Keeping one direction of a positive remainder for a three-term power-law potential in two dimensions

(a) A particle in two dimensions has H = −∇² + V with V = r² + r/4 + 3/r² (ħ²/2m = 1). E₀ is its lowest energy with angular momentum ℓ = 1. Compare V with a solvable potential, then improve that bound by the Cauchy–Schwarz inequality.
(b) As in (a), with V = r² + 4r + 3/r².
(c) As in (a), with V = r² + 9r + 3/r².

Bounds are rounded outwards (lower ones down, upper ones up). Percentages come from the rounded numbers as printed.

(a) Writing ψ = re^(iθ)f(r) makes f a radial function in 4 dimensions, with ∇²f = f″ + 3f′/r and weight r³.

With the Kratzer potential V₀ = 3/r² − 15/(2r), H₀ has levels eₙ = −225/(4(2n + 5)²). It has φ = r e^(−3r/2) at energy e₀ = −9/4 and a gap Δ = 54/49 above it. The remainder P = V − V₀ − 15/2 is nonnegative,
  r(V − V₀ − 15/2) = r³ + r²/4 − 15r/2 + 15/2 = (r − 3/2)²(r + 13/4) + 3/16 ≥ 0
and dropping it gives E₀ ≥ −9/4 + 15/2 = 21/4.

Keep instead P ≥ |Pφ⟩⟨Pφ|/⟨P⟩ and H₀ ≥ e₀ + Δ(1 − |φ⟩⟨φ|). Their sum exceeds e₀ by at least the lower eigenvalue δ of a 2 × 2 matrix on the span of φ and Pφ, with trace Δ + ⟨P²⟩/⟨P⟩ and determinant Δ⟨P⟩. Averaging over the normalized φ², ⟨rⁿ⁺¹⟩/⟨rⁿ⟩ = (n + 6)/3, so ⟨1/r²⟩ = 9/20, ⟨1/r⟩ = 3/5, ⟨r⟩ = 2, ⟨r²⟩ = 14/3, ⟨r³⟩ = 112/9 and ⟨r⁴⟩ = 112/3. Then
  ⟨P⟩ = ⟨r² + r/4 − 15/2 + 15/(2r)⟩ = 14/3 + 1/2 − 15/2 + 9/2 = 13/6
  ⟨P²⟩ = ⟨r⁴ + r³/2 − 239r²/16 + 45r/4 + 60 − 225/(2r) + 225/(4r²)⟩ = 112/3 + 56/9 − 1673/24 + 45/2 + 60 − 135/2 + 405/16 = 2039/144
  trace = 54/49 + (2039/144)/(13/6) = 116759/15288 and determinant = 117/49
so E₀ ≥ 21/4 + δ = 21/4 + 116759/30576 − √((116759/30576)² − 117/49) > 5.5766. From above, φ itself gives E₀ ≤ 21/4 + 13/6 = 89/12 < 7.4167.

The state f = r e^(−a²r²/2) has ⟨rⁿ⁺²⟩/⟨rⁿ⟩ = (n + 6)/(2a²) and ⟨r⟩ = 15√π/(16a), and kinetic energy 3a²/2. So ⟨H⟩ = 3a²/2 + 3/a² + 15√π/(64a) + 3a²/2, which has a minimum near a = 1.02, and a = 1 gives E₀ ≤ 3/2 + 3 + 15√π/64 + 3/2 = 6 + 15√π/64 < 6.4155.

So 5.5766 ≤ E₀ ≤ 6.4155, a gap of 32% of the height above the bottom of the well (2.62). Numerically (uncertified) E₀ ≈ 6.41183. On the same scale the lower bounds 5.2500 and 5.5766 miss it by 44% and 32%, and the upper bounds 7.4167 and 6.4155 by 38% and 0.14%. The projection recovers 28% of what dropping P lost. Temple's inequality can't use this φ and this gap, because ⟨P⟩ ≥ Δ.

(b) With the Kratzer potential V₀ = 3/r² − 10/r, H₀ has levels eₙ = −100/(2n + 5)². It has φ = r e^(−2r) at energy e₀ = −4 and a gap Δ = 96/49 above it. The remainder P = V − V₀ − 72/5 is nonnegative,
  r(V − V₀ − 72/5) = r³ + 4r² − 72r/5 + 10 = r(r − 1)² + 6(r − 77/60)² + 71/600 ≥ 0
and dropping it gives E₀ ≥ −4 + 72/5 = 52/5.

Averaging over the normalized φ², ⟨rⁿ⁺¹⟩/⟨rⁿ⟩ = (n + 6)/4, so ⟨1/r²⟩ = 4/5, ⟨1/r⟩ = 4/5, ⟨r⟩ = 3/2, ⟨r²⟩ = 21/8, ⟨r³⟩ = 21/4 and ⟨r⁴⟩ = 189/16. Then
  ⟨P⟩ = ⟨r² + 4r − 72/5 + 10/r⟩ = 21/8 + 6 − 72/5 + 8 = 89/40
  ⟨P²⟩ = ⟨r⁴ + 8r³ − 64r²/5 − 476r/5 + 7184/25 − 288/r + 100/r²⟩ = 189/16 + 42 − 168/5 − 714/5 + 7184/25 − 1152/5 + 80 = 5749/400
  trace = 96/49 + (5749/400)/(89/40) = 367141/43610 and determinant = 1068/245
so E₀ ≥ 52/5 + δ = 52/5 + 367141/87220 − √((367141/87220)² − 1068/245) > 10.95. From above, φ itself gives E₀ ≤ 52/5 + 89/40 = 101/8 < 12.63.

The state f = r e^(−a²r²/2) has ⟨rⁿ⁺²⟩/⟨rⁿ⟩ = (n + 6)/(2a²) and ⟨r⟩ = 15√π/(16a), and kinetic energy 3a²/2. So ⟨H⟩ = 3a²/2 + 3/a² + 15√π/(4a) + 3a²/2, which has a minimum near a = 1.24, and a = 4/3 gives E₀ ≤ 8/3 + 27/16 + 45√π/16 + 8/3 = 337/48 + 45√π/16 < 12.01.

So 10.95 ≤ E₀ ≤ 12.01, a gap of 27% of the height above the bottom of the well (3.92). Numerically (uncertified) E₀ ≈ 11.917. On the same scale the lower bounds 10.40 and 10.95 miss it by 39% and 25%, and the upper bounds 12.63 and 12.01 by 18% and 2.4%. The projection recovers 36% of what dropping P lost. Temple's inequality can't use this φ and this gap, because ⟨P⟩ ≥ Δ.

(c) With the Kratzer potential V₀ = 3/r² − 15/r, H₀ has levels eₙ = −225/(2n + 5)². It has φ = r e^(−3r) at energy e₀ = −9 and a gap Δ = 216/49 above it. The remainder P = V − V₀ − 74/3 is nonnegative,
  r(V − V₀ − 74/3) = r³ + 9r² − 74r/3 + 15 = r(r − 1)² + 11(r − 7/6)² + 1/36 ≥ 0
and dropping it gives E₀ ≥ −9 + 74/3 = 47/3.

Averaging over the normalized φ², ⟨rⁿ⁺¹⟩/⟨rⁿ⟩ = (n + 6)/6, so ⟨1/r²⟩ = 9/5, ⟨1/r⟩ = 6/5, ⟨r⟩ = 1, ⟨r²⟩ = 7/6, ⟨r³⟩ = 14/9 and ⟨r⁴⟩ = 7/3. Then
  ⟨P⟩ = ⟨r² + 9r − 74/3 + 15/r⟩ = 7/6 + 9 − 74/3 + 18 = 7/2
  ⟨P²⟩ = ⟨r⁴ + 18r³ + 95r²/3 − 414r + 7906/9 − 740/r + 225/r²⟩ = 7/3 + 28 + 665/18 − 414 + 7906/9 − 888 + 405 = 877/18
  trace = 216/49 + (877/18)/(7/2) = 8083/441 and determinant = 108/7
so E₀ ≥ 47/3 + δ = 47/3 + 8083/882 − √((8083/882)² − 108/7) > 16.551. From above, φ itself gives E₀ ≤ 47/3 + 7/2 = 115/6 < 19.167.

The state f = r e^(−a²r²/2) has ⟨rⁿ⁺²⟩/⟨rⁿ⟩ = (n + 6)/(2a²) and ⟨r⟩ = 15√π/(16a), and kinetic energy 3a²/2. So ⟨H⟩ = 3a²/2 + 3/a² + 135√π/(16a) + 3a²/2, which has a minimum near a = 1.47, and a = 3/2 gives E₀ ≤ 27/8 + 4/3 + 45√π/8 + 27/8 = 97/12 + 45√π/8 < 18.054.

So 16.551 ≤ E₀ ≤ 18.054, a gap of 27% of the height above the bottom of the well (5.51). Numerically (uncertified) E₀ ≈ 18.0251. On the same scale the lower bounds 15.666 and 16.551 miss it by 43% and 27%, and the upper bounds 19.167 and 18.054 by 21% and 0.52%. The projection recovers 38% of what dropping P lost.